Weighted clusters for the mixed-field Ising antiferromagnet on a bond-depleted square lattice, J = (1, 0.5), g = 0.6, h = 1

Spins 1/2 with Pauli matrices X, Y, Z sit on an infinite square lattice with 1/4 of its bonds removed. Its 2D cell has eight sites (A1 to A4, B1 to B4), and A3(1,0) is A3 shifted by (1,0) cells. Each cell's twelve bonds form two symmetry classes:
class 1, J₁ = 1: A1–B1, A1–B4, A2–B2, A2–B3, A3–B2, A3–B3, A4–B1, A4–B4 (making squares)
class 2, J₂ = 0.5: A1–A2, A1–A3(1,0), A2–A4(0,1), A3–A4(−1,1) (making squares)
H = Σ J ZᵢZⱼ − h Σ Xᵢ − g Σ Zᵢ counts each bond once, with g = 0.6 and h = 1. Bound the ground-state energy per site, e.

Bounds are rounded outwards (lower ones down, upper ones up). Gaps and percentages come from the printed numbers.

Let z₁, z₂ be the means of ⟨ZZ⟩ over each class, x(A), x(B) those of ⟨X⟩ over each letter's sites and m(A), m(B) those of ⟨Z⟩ over each letter's sites. Then e = z₁ + 0.25 z₂ − 0.5 x(A) − 0.5 x(B) − 0.3 m(A) − 0.3 m(B). A site's X term anticommutes with its half of its bonds plus its Z term, of norm 2.1 at an A site and 1.6 at a B site. Their squares add, so e ≥ −(1/2)√(1² + 2.1²) − (1/2)√(1² + 1.6²) ≥ −2.1064.

Any state bounds e from above. These repeat a unit along the given cell vectors, perhaps with commuting or disjoint gates on top, so that interval arithmetic can evaluate them on the infinite lattice.
optimized unit | repeated by | e ≤
eight unentangled spins | (1,0) (0,1) | −1.4684
eight spins with 12 commuting gates exp(−iθSᶻSᶻ), one a bond, in local axes | (1,0) (0,1) | −1.4736
one 16-site cluster | (1,1) (1,−1) | −1.4741
one 16-site cluster joined by two 4-site gates | (1,1) (1,−1) | −1.4743

For Anderson's cluster bound, spread one cell's total couplings, 8 for z₁, 2 for z₂, −4 for x(A), −4 for x(B), −2.4 for m(A) and −2.4 for m(B), over the matching terms in a cluster, to make an operator W. Averaged over its symmetry copies, ⟨W⟩ = 8e in the ground state, so e ≥ λ/8 for its lowest eigenvalue λ. The weights can be tuned, and other terms added with weights that cancel over equivalent places, since neither changes that average. These are six of 48 clusters tried with tuned weights, each the best trade-off of bound and simplicity in its size range, except V, picked as a weaker contrast:
I, a class-1 bond with three of its four neighbours: A1, B1, A4, B4, A2
II, A1 with its four neighbours and two further sites: A1, A2, A3(1,0), A4(0,1), B1, B4, A4
III, a class-1 square with its four neighbours: A1, B1, A4, B4, A2, A2(0,−1), A3(1,0), A3(1,−1)
IV, a class-1 square with its four neighbours and two further sites: A1, B1, A4, B4, A2, A2(0,−1), A3(1,0), A3(1,−1), A1(0,−1), A4(0,1)
V, B1 with its two neighbours and eight further sites: B1, A1, A4, A2, A2(0,−1), A3(1,0), A3(1,−1), A1(0,−1), A4(0,1), B2, B3(0,−1)
VI, a class-2 square with its eight neighbours: A1, A2, A4(0,1), A3(1,0), B1, B2, B3, B4, B1(0,1), B2(1,0), B3(1,0), B4(0,1)

The table has certified lower bounds on e, with the number of free weights in brackets. The gap is from a row's best bound to the best trial state's energy, relative to that energy's magnitude, 1.4743.
cluster | sites | bonds by class | equal weights | tuned weights | added pair terms | added three-site terms | gap | seconds
I | 5 | 4+1 | −1.6449 | −1.4900 (9) | −1.4896 (24) | −1.4896 (60) | 1.0% | 0.2
II | 7 | 4+4 | −1.7250 | −1.4794 (8) | −1.4771 (23) | −1.4767 (61) | 0.16% | 0.7
III | 8 | 4+4 | −1.8670 | −1.4777 (2) | −1.4774 (3) | none free | 0.21% | 0.2
IV | 10 | 4+8 | −1.8301 | −1.4771 (5) | −1.4751 (15) | −1.4750 (39) | 0.047% | 2
V | 11 | 4+8 | −1.6272 | −1.4832 (12) | −1.4807 (66) | not run | 0.43% | 12
VI | 12 | 8+4 | −1.4793 | none free | none free | not run | 0.34% | 1
On IV, tuned weights close 99% of the gap from −1.8301, added pair terms 0.56% and added three-site terms 0.028%. The 10 sites of IV beat the 11 of V by 0.0057.

Number the sites of III from 1 to 8. Each row's terms share its weight evenly.
for | terms | equal weight | mean in a ground state of that W | tuned weight
z₁ | 1–2, 1–4, 2–3, 3–4 | 8 | −0.918 | 8
z₂ | 1–5, 1–7, 3–6, 3–8 | 2 | −0.790 | 2
x(A) | 1, 3 | −4/3 | 0.169 | −3.29
x(A) | 5, 6, 7, 8 | −8/3 | 0.599 | −0.71
x(B) | 2, 4 | −4 | 0.365 | −4
m(A) | 1, 3 | −0.8 | −0.985 | −2.32
m(A) | 5, 6, 7, 8 | −1.6 | 0.801 | −0.08
m(B) | 2, 4 | −2.4 | 0.931 | −2.4
Equal weights let m(A) be −0.985 on site 1 but 0.801 on the equivalent site 5. Tuning gives these two terms the weights −1.2 and −0.020, and both means become 0.013 in a mixture of the tuned W's lowest states. With these rounded weights, interval Cholesky factorization proves W ≥ −11.8217, so e ≥ −1.4778. The table's −1.4777 comes from a separate certificate, with the weights tuned to seven decimals.

The best lower bound is the table's entry for IV with added three-site terms, whose certificate isn't printed. So −1.4750 ≤ e ≤ −1.4743. Diagonalizing 16 sites with periods (1,1) (1,−1) gives an uncertified −1.4745.

Retuning cluster IV, without added terms, at other values of h gives these bounds, beside some of its uncertified means:
h | e ≥ | x(A) | x(B)
0.25 | −1.2641 | 0.09 | 0.14
0.5 | −1.3063 | 0.18 | 0.27
0.75 | −1.3768 | 0.28 | 0.40
1.25 | −1.6116 | 0.57 | 0.66
1.5 | −1.7832 | 0.73 | 0.78
2 | −2.1995 | 0.88 | 0.89
Used as a trial state at another h, the original ground state has energy e + (−0.5 x(A) − 0.5 x(B))(h − 1), which can't be below that row's bound. Since e ≤ −1.4743, h = 1.25 gives 0.5 x(A) + 0.5 x(B) ≤ (−1.6116 + 1.4743)/(−0.25) ≤ 0.550 and h = 0.75 gives 0.5 x(A) + 0.5 x(B) ≥ (−1.3768 + 1.4743)/0.25 ≥ 0.390.